Building a superpotential for the logarithmic potential for charmonium, one function at a time

In the continuum in three dimensions, H = −0.625∇² + V(r), in GeV and GeV⁻¹, for two quarks of mass 1.6, with V(r) = 0.75 ln r. Bound the lowest level E with ℓ = 0 and with ℓ = 1 by factorizing H. Errors are relative to the kinetic energy.

Bounds are rounded outwards (lower ones down, upper ones up). Errors come from the printed numbers, unless stated otherwise.

For ℓ = 0 and any φ(r), let A = d/dr − 1/r + φ. On reduced radial functions H = 0.625A†A + L, where L = V + 0.625(φ′ + 2φ/r − φ²), so E ≥ inf L (Barta), as A†A ≥ 0. If the solution of Au = 0 has a finite norm and energy, it gives the upper bound ⟨L⟩. Maximizing inf L is a convex problem. Of 27 candidate terms, each step adds the one that does best and can be rounded and proved in interval arithmetic, with near ties going to the shorter formula. A few of the others, picked by rank, are compared with it, using unrounded and uncertified optima. The tables give each step's bounds, L at a few radii, and the time to round and prove the lower bound. Errors are measured from the middle of the node count's interval.

1. Alone, a constant leaves an error of 40%. Using 1/(5 + r) instead would make it 1.5 times as large, and using e^(−0.2r) instead would make it 1.6 times as large. With φ = 0.8, L = 1/r − 0.4 + 0.75 ln r ≥ 0.565, tightest at r ≈ 1.3. Here u = r exp(−0.8r).
2. Adding 1/(2 + r) removes 97% of the error. That gain would be 96% as large with e^(−0.5r), 88% with r/(25 + r²) and under 1% with 1/r. With φ = 1.48 − 2.604/(2 + r), L = 1.85/r − 1.369 + 0.75 ln r − 3.255/(r(2 + r)) + 4.8174/(2 + r) − 2.61051/(2 + r)² ≥ 0.7099, tightest at r ≈ 0.71 and 2.2. Here u = r (2 + r)^(2.604) exp(−1.48r).
3. Adding r e^(−r²) removes 54% of the error. That gain would be 99% as large with r e^(−2r), 24% with e^(−0.5r) and under 1% with 1/r. With φ = 1.51 − 2.7304/(2 + r) + 0.024r e^(−r²), L = 1.8875/r − 1.4250625 + 0.75 ln r − 3.413/(r(2 + r)) + 5.15363/(2 + r) − 2.9529276/(2 + r)² + 0.045e^(−r²) − 0.0453r e^(−r²) − 0.03r²e^(−r²) + 0.081912r e^(−r²)/(2 + r) − 0.00036r²e^(−2r²) ≥ 0.7126, tightest at r ≈ 1.3 and 2.7.

A validated node count gives 0.7148786 < E < 0.7148787, with a kinetic energy near 0.375.
step | lower | error | upper | error | L(0.3) | L(0.91) | L(1.7) | L(2.7) | L(5) | time
1 | 0.565 | 40% | 0.740 | 6.7% | 2.030 | 0.628 | 0.586 | 0.715 | 1.007 | 3 ms
2 | 0.7099 | 1.3% | 0.714957 | 0.021% | 0.7783 | 0.7112 | 0.7110 | 0.7114 | 0.7500 | 20 ms
3 | 0.7126 | 0.61% | 0.714905 | 0.0070% | 0.7357 | 0.7138 | 0.7133 | 0.7127 | 0.7380 | 60 ms

Refitting without one term multiplies the final unrounded error by 84 (a constant), 34 (1/(2 + r)) and 2.2 (r e^(−r²)). At step 3 the dual optimum (uncertified), the lowest-energy distribution that these terms can't rule out, puts probabilities 0.1199, 0.4831 and 0.3970 at r ≈ 0.4940, 1.301 and 2.785. Its ⟨r⟩ ≈ 1.79 and ⟨V⟩ ≈ 0.337 compare with the true 1.80 and 0.340.

For ℓ = 1, L = V + 0.625(φ′ + 4φ/r − φ²).

1. Alone, a constant leaves an error of 21%. Using 1/(10 + r) instead would make it 1.5 times as large, and using e^(−0.1r) instead would make it 1.6 times as large. With φ = 0.8, L = 2/r − 0.4 + 0.75 ln r ≥ 1.085, tightest at r ≈ 2.7. Here u = r² exp(−0.8r).
2. Adding 1/(5 + r) removes 96% of the error. That gain would be 98% as large with r/√(25 + r²). With φ = 1.63 − 6.782/(5 + r), L = 4.075/r − 1.6605625 + 0.75 ln r − 16.955/(r(5 + r)) + 13.818325/(5 + r) − 24.5084525/(5 + r)² ≥ 1.159, tightest at r ≈ 2.3 and 5.5. Here u = r² (5 + r)^(6.782) exp(−1.63r).
3. Adding r/(4 + r²) removes 92% of the error. That gain would be 99.6% as large with r/√(1 + r²). With φ = 1.648 − 7.43/(5 + r) + 0.247r/(4 + r²), L = 4.12/r − 1.69744 + 0.75 ln r − 18.575/(r(5 + r)) + 15.3058/(5 + r) + 0.771875/(4 + r²) − 0.50882r/(4 + r²) − 29.8593125/(5 + r)² + 2.2940125r/((5 + r)(4 + r²)) − 0.346880625r²/(4 + r²)² ≥ 1.16221, tightest at r ≈ 1.3, 2.7 and 4.6.

A validated node count gives 1.16248541 < E < 1.16248542, with a kinetic energy near 0.375.
step | lower | error | upper | error | L(0.8) | L(1.9) | L(3) | L(4.3) | L(7) | time
1 | 1.085 | 21% | 1.178 | 4.1% | 1.933 | 1.134 | 1.091 | 1.159 | 1.345 | 3 ms
2 | 1.159 | 0.93% | 1.16261 | 0.033% | 1.2657 | 1.1602 | 1.1596 | 1.1596 | 1.1605 | 20 ms
3 | 1.16221 | 0.073% | 1.1624874 | 0.00053% | 1.16979 | 1.16236 | 1.16222 | 1.16224 | 1.16412 | 50 ms

At step 3 the dual optimum (uncertified), the lowest-energy distribution that these terms can't rule out, puts probabilities 0.148, 0.567 and 0.285 at r ≈ 1.28, 2.77 and 4.61. Its ⟨r⟩ ≈ 3.07 and ⟨V⟩ ≈ 0.787 compare with the true 3.08 and 0.787.

These factorizations alone put the excitation energy between 0.4473 and 0.4499.